Particular solutions in a convex pentagon

The vertices are A(0, 0), B(5, 1), C(4, 2), D(1, 2) and E(0, 1), anticlockwise. Enclose the lowest eigenvalues of the continuum −∇² with hard walls.

Bounds are rounded outwards (lower ones down, upper ones up), and the relative error ε is rounded up.

In polar coordinates about a corner, with θ = 0 on the next side and continuous across the polygon, write [ν] = J_ν(2.16r) sin νθ. If ν is a multiple of 180°/angle, this vanishes on both adjacent sides. The sum u of the terms below solves −∇²u = 2.16²u exactly, and is fitted to be small on the walls. Every fit starts from an accurate finite-element estimate of the level.

corner | angle | terms | r, θ at (1.8, 1.2) | value there
A | 78.69° | 0.35[2.287] + 0.24[4.575] | 2.163, 22.4° | 0.1387
B | 56.31° | 0.12[3.197] | 3.206, 41.4° | −0.0076
C | 135° | 0.42[4/3] + 0.6[8/3] + 0.13[4] | 2.341, 20.0° | 0.1368
D | 135° | 1.21[4/3] − 0.41[8/3] + 0.31[4] | 1.131, 90.0° | 0.6597
E | 135° | 0.4[4/3] − 0.02[8/3] + 0.19[4] | 1.811, 96.3° | 0.0746

side | u at its midpoint, corner by corner | proved bound on its size along the side
AB | 0.1581 + 0.0198 − 0.1757 = 0.0022 | 0.017
BC | −0.0092 − 0.0377 + 0.0437 = −0.0032 | 0.0082
CD | −0.033 + 0.027 + 0.004 = −0.002 | 0.025
DE | 0.083 − 0.006 − 0.064 = 0.013 | 0.025
EA | 0.007 + 0.004 + 0.012 = 0.023 | 0.027

On the disc of radius 0.8 about (1.8, 1.2), the angular mean of u is 1.002 J₀(2.16r), whose square integrates to 1.002²π×0.8²(J₀² + J₁²), with J₀ = 0.382 and J₁ = 0.579 at the rim. So ‖u‖ ≥ 0.985. Then ε = (wall maximum)√area/‖u‖ ≤ 0.027√6.5/0.985 ≤ 0.070, and Moler–Payne puts a level between 2.16²/(1 ± ε), in [4.36, 5.02]. It is λ₁, since finite elements prove λ₂ ≥ 6.85. Longer sums, with the wavenumber refitted, give:

terms | relative error ε | lower | upper | time
16 | 0.050 | 4.46 | 4.94 | 0.1 s
24 | 0.0016 | 4.694 | 4.710 | 0.2 s
32 | 0.00018 | 4.7009 | 4.7027 | 0.2 s
40 | 3.2×10⁻⁵ | 4.70167 | 4.70198 | 0.4 s
48 | 2.1×10⁻⁶ | 4.701813 | 4.701834 | 0.3 s

With one corner left out and all 32 terms placed at the others, ε is 0.039 without D (ν = 4/3), 0.013 without E (ν = 4/3), 0.0084 without C (ν = 4/3), 0.0012 without A (ν = 2.287) and 0.00047 without B (ν = 3.197).

Higher levels are enclosed in the same way, and numbered by finite-element bounds on their neighbours.

level | the one before ≤ | the next ≥ | ε, 48 terms | enclosure
2 | 4.71 | 9.53 | 5.6×10⁻⁶ | 6.919518 to 6.919597
3 | 6.92 | 12.7 | 8.8×10⁻⁶ | 9.65639 to 9.65657
4 | 9.66 | 15.7 | 3.2×10⁻⁵ | 12.99114 to 12.99198